Bounds on Li₄¹⁰⁺ (regular tetrahedron, R = 0.8 bohr) carried over from other molecules

Two electrons move in the continuum around fixed nuclei: Li(1), Li(2), Li(3) and Li(4) form a regular tetrahedron of edge R, where R = 0.8. In atomic units Ĥ = h₁ + h₂ + 1/r₁₂, with h = −∇²/2 − 3/r_Li(1) − 3/r_Li(2) − 3/r_Li(3) − 3/r_Li(4). Energies omit the nuclear repulsion, 6·9/0.8 = 67.5. The point group is Td, with Li(1) at (0.28, 0.28, 0.28), Li(2) at (−0.28, −0.28, 0.28), Li(3) at (0.28, −0.28, −0.28) and Li(4) at (−0.28, 0.28, −0.28). How well do certified results for other charges and sizes bound the energy E of its lowest singlet and triplet, with no new integral?

Bounds are rounded outwards (lower ones down, upper ones up), with L/κ and its weighted sum rounded down. Percentages come from the printed numbers.

Let another molecule have the certified lower bound L, and fit on some of these centres when enlarged κ times. Scaling gives κT − ΣZ/r + 1/r₁₂ ≥ L/κ with its charges Z, where T is the kinetic energy. Averaging over equivalent placings shares those charges out. From a library of solved molecules of comparable charge and size, a linear program picks some, with weights w that use no more repulsion than Ĥ has (Σw ≤ 1), and leave a share t = 1 − Σwκ ≥ 0 of T. If charges totalling z are still missing, they and tT are bounded like a hydrogenic atom, which costs z²/t for singlets and 5z²/(8t) for triplets. Then E is at least Σ wL/κ less that cost. Each row names a molecule, its charges and the centres that it is put on, and κ is the first two centres' distance here over that in the molecule (rounded up if irrational).

singlets of diatomics | L | κ | Z at Li(1) | L/κ | w
C₂¹⁰⁺ (6, 6) on Li(1), Li(2) | −50.861 | 0.8/0.8 = 1 | 3 | −50.861 | 1
weighted sum |  | 1 | 3 | −50.8610 | 1

No charge is missing, so E ≥ −50.8610.

singlets of up to three centres | L | κ | Z at Li(1) | L/κ | w
Be₃¹⁰⁺ (4, 4, 4) on Li(1), Li(2), Li(3) | −38.735 | 0.8/0.8 = 1 | 3 | −38.735 | 1
weighted sum |  | 1 | 3 | −38.7350 | 1

No charge is missing, so E ≥ −38.7350.

singlets of up to four centres | L | κ | Z at Li(1) | L/κ | w
He₄⁶⁺ (2, 2, 2, 2) on Li(1), Li(2), Li(3), Li(4) | −20.245 | 0.8/0.8 = 1 | 2 | −20.245 | 0.5
Be₄¹⁴⁺ (4, 4, 4, 4) on Li(1), Li(2), Li(3), Li(4) | −51.168 | 0.8/0.8 = 1 | 4 | −51.168 | 0.5
weighted sum |  | 1 | 3 | −35.7065 | 1

No charge is missing, so E ≥ −35.7065. From above, the library's best singlet trial function for this shape, that of He₄⁶⁺ (2, 2, 2, 2) on Li(1), Li(2), Li(3), Li(4), with κ = 0.64, has T ≤ 4.052, 1/r₁₂ ≤ 1.070 and Σ1/r ≥ 2.490 at Li(1)/Li(2)/Li(3)/Li(4), so E ≤ 4.052/0.64² + (1.070 − 12·2.490)/0.64 ≤ −35.123.

triplets of diatomics | L | κ | Z at Li(1) | L/κ | w
C₂¹⁰⁺ (6, 6) on Li(1), Li(2) | −49.728 | 0.8/0.8 = 1 | 3 | −49.728 | 1
weighted sum |  | 1 | 3 | −49.7280 | 1

No charge is missing, so E ≥ −49.7280.

triplets of up to three centres | L | κ | Z at Li(1) | L/κ | w
Be₃¹⁰⁺ (4, 4, 4) on Li(1), Li(2), Li(3) | −35.182 | 0.8/0.8 = 1 | 3 | −35.182 | 1
weighted sum |  | 1 | 3 | −35.1820 | 1

No charge is missing, so E ≥ −35.1820.

triplets of up to four centres | L | κ | Z at Li(1) | L/κ | w
He₄⁶⁺ (2, 2, 2, 2) on Li(1), Li(2), Li(3), Li(4) | −16.653 | 0.8/0.8 = 1 | 2 | −16.653 | 0.5
Be₄¹⁴⁺ (4, 4, 4, 4) on Li(1), Li(2), Li(3), Li(4) | −46.390 | 0.8/0.8 = 1 | 4 | −46.390 | 0.5
weighted sum |  | 1 | 3 | −31.5215 | 1

No charge is missing, so E ≥ −31.5215. From above, the library's best triplet trial function for this shape, that of He₄⁶⁺ (2, 2, 2, 2) on Li(1), Li(2), Li(3), Li(4), with κ = 0.64, has T ≤ 5.506, 1/r₁₂ ≤ 0.779 and Σ1/r ≥ 2.414 at Li(1)/Li(2)/Li(3)/Li(4), so E ≤ 5.506/0.64² + (0.779 − 12·2.414)/0.64 ≤ −30.602.

Solving this system directly shows the losses. In brackets is each bound's distance from the direct upper bound, relative to the ionization energy (the ion's ground energy, from a separate trial function, less this level's upper bound: −18.474 + 35.150 = 16.676 for ¹A₁, −18.474 + 30.618 = 12.144 for ³T₂):

spin | direct enclosure | direct, without electron repulsion | carried lower bounds | carried upper bound
singlet | [−35.1502633, −35.1502288] | −36.950 (11%) | −50.8610 (94%), −38.7350 (21%), −35.7065 (3.3%) | −35.123 (0.16%)
triplet | [−30.6181885, −30.6180961] | −31.856 (10%) | −49.7280 (157%), −35.1820 (38%), −31.5215 (7.4%) | −30.602 (0.13%)

The carried bounds alone put the triplet at least 3.6015 above the singlet.